Confining the equilibrium size of ¹A₁′ in two electrons on charges 1/3, 1/3, 1/2, 1/2 and 1/2 (trigonal bipyramid)

Two electrons move in the continuum around fixed point charges: X(1) and X(2) are the poles of a trigonal bipyramid with every edge R, and X(3), X(4) and X(5) go round its equator. In atomic units Ĥ = h₁ + h₂ + 1/r₁₂ + C/R, with h = −∇²/2 − (1/3)/r_X(1) − (1/3)/r_X(2) − (1/2)/r_X(3) − (1/2)/r_X(4) − (1/2)/r_X(5). Here C/R is the centres' exact repulsion, so C is 6·(1/6)/1 + 3·(1/4)/1 + (1/9)/1.633 ≈ 1.818. The point group is D3h, with X(1) at (0, 0, 0.82)R and X(3) at (0.58, 0, 0)R and the others placed by symmetry. E(R) is the lowest level in ¹A₁′ (totally symmetric). Where is its minimum, with the shape held fixed?

Bounds are rounded outwards (lower ones down, upper ones up), C is rounded down in the bound for small R, and each chord's constant term comes from its rounded slope. Gaps and percentages come from the printed numbers, and the gaps are rounded up.

At each size, h is replaced by certified lower bounds on its levels, and 1/r₁₂ by the smaller (Q r₁₂ Q)⁻¹ on a set Q of orbital pairs. That is Bazley's lower bound on E, and it also gives a ρ below the next level. A normalized ψ of K correlated Gaussians gives the upper bound λ, with residual r = (Ĥ − λ)ψ. For a shift c that makes Ĥ + c positive, (Ĥ − E)(Ĥ − ρ)/(Ĥ + c) ≥ 0. This weighted form of Temple's inequality puts E within the gap μ(ρ + c)/(ρ − λ) of λ, for a certified μ ≥ ⟨r|(Ĥ + c)⁻¹|r⟩, rounded up far enough to cover the rounding of λ. An uncertified scan with a small basis locates the well and guides the choice of sizes. At R = 2.03, where ρ = −0.258 and c = 1.835:

K | λ | weighted gap
8 | −0.5747 | 0.00271·1.577/0.3167 ≤ 0.0135
16 | −0.57567 | 0.000431·1.577/0.31767 ≤ 0.00214
32 | −0.575807 | 4.73×10⁻⁵·1.577/0.317807 ≤ 0.000235
64 | −0.5758225 | 5.01×10⁻⁶·1.577/0.3178225 ≤ 0.0000249
128 | −0.57582407 | 6.06×10⁻⁷·1.577/0.31782407 ≤ 0.00000301

The well's lowest upper bound is U = −0.57582407, at R = 2.03. Other sizes, each with its own c, can do with fewer Gaussians where they lie well above that:

R | Bazley | ρ | K | λ | weighted gap | best lower bound L | seconds
0.6 | 0.3822 | 1.079 | 8 | 0.4133 | 0.00379·3.949/0.6657 ≤ 0.0225 | 0.3908 | 6.9
1.4 | −0.5392 | −0.104 | 16 | −0.52069 | 0.000334·2.318/0.41669 ≤ 0.00186 | −0.52255 | 12
1.89 | −0.5877 | −0.238 | 64 | −0.5741665 | 4.99×10⁻⁶·1.651/0.3361665 ≤ 0.0000246 | −0.5741911 | 37
2 | −0.5882 | −0.254 | 128 | −0.57575894 | 6.91×10⁻⁷·1.587/0.32175894 ≤ 0.00000341 | −0.57576235 | 140
2.021 | −0.5881 | −0.257 | 128 | −0.57581937 | 6.92×10⁻⁷·1.574/0.31881937 ≤ 0.00000342 | −0.57582279 | 140
2.03 | −0.5880 | −0.258 | 128 | −0.57582407 | 6.06×10⁻⁷·1.577/0.31782407 ≤ 0.00000301 | −0.57582708 | 150
2.037 | −0.5879 | −0.259 | 128 | −0.57581912 | 6.74×10⁻⁷·1.579/0.31681912 ≤ 0.00000336 | −0.57582248 | 130
2.06 | −0.5877 | −0.262 | 128 | −0.57575199 | 5.34×10⁻⁷·1.566/0.31375199 ≤ 0.00000267 | −0.57575466 | 120
2.18 | −0.5856 | −0.321 | 64 | −0.5742741 | 5.04×10⁻⁶·1.456/0.2532741 ≤ 0.0000290 | −0.5743031 | 37
2.9 | −0.5543 | −0.354 | 16 | −0.54402 | 0.000380·1.17/0.19002 ≤ 0.00234 | −0.54636 | 8.2
6 | −0.4008 | −0.356 | 8 | −0.3985 | 0.00202·0.641/0.0425 ≤ 0.0305 | −0.4008 | 7.8
13 | −0.2956 | −0.265 | 8 | −0.2944 | 0.000430·0.796/0.0294 ≤ 0.0117 | −0.2956 | 6.8

Scaling lengths by R turns R²Ĥ into a kinetic energy plus R times a fixed potential, so R²E is concave and lies above its chords. Between sizes a and b, R²(E − U) is therefore at least its own chord less |U|(R − a)(b − R). Give each size with L > U the reach w = R√((L − U)/|U|), rounded down. By Cauchy–Schwarz, E stays above U between two sizes whose reaches add up to more than the step between them:

R | L − U | w | w + next w, against the step
0.6 | 0.96662407 | 0.777 | 1.202 > 0.8
1.4 | 0.05327407 | 0.425 | 0.525 > 0.49
1.89 | 0.00163297 | 0.1 | 0.1207 > 0.11
2 | 0.00006172 | 0.0207 | 0.02371 > 0.021
2.021 | 0.00000128 | 0.00301 | —
2.03 | −0.00000301 | no reach | —
2.037 | 0.00000159 | 0.00338 | 0.02598 > 0.023
2.06 | 0.00006941 | 0.0226 | 0.1346 > 0.12
2.18 | 0.00152097 | 0.112 | 0.767 > 0.72
2.9 | 0.02946407 | 0.655 | 3.955 > 3.1
6 | 0.17502407 | 3.3 | 12.36 > 7
13 | 0.28022407 | 9.06 | —

For small R, uniting the centres and dropping the electrons' repulsion (1s², charge 13/6) gives E ≥ −169/36 + 1.818/R, which is at least −0.15 up to R = 0.4. Its reach there is 0.343, and 1.12 > 0.2 joins it to R = 0.6. For large R, the lowest level of h is above −0.2604 at R = 13 and never falls on stretching (Lieb and Simon), so from there on E ≥ −0.5208 > U. Over all R, then, E is lowest between R = 2.021 and 2.037 (±0.39%). The chords there, rounded down to R²E ≥ 2.36635769 − 2.33462242R and 2.37557306 − 2.33916201R, keep E above −0.5758282 and −0.5758273, so that minimum is in [−0.5758282, −0.57582407]. The minimum is between 0.32582407 and 0.3258282 below separated centres with one 1s electron on a charge 1/2 and one 1s electron on another charge 1/2 (−1/8 − 1/8 = −0.25), a depth known to ±0.00063%. Other ways of breaking up, or of changing shape, may lie lower. Bazley's bounds alone first exceed U at R = 1.4 and 2.9, going outwards.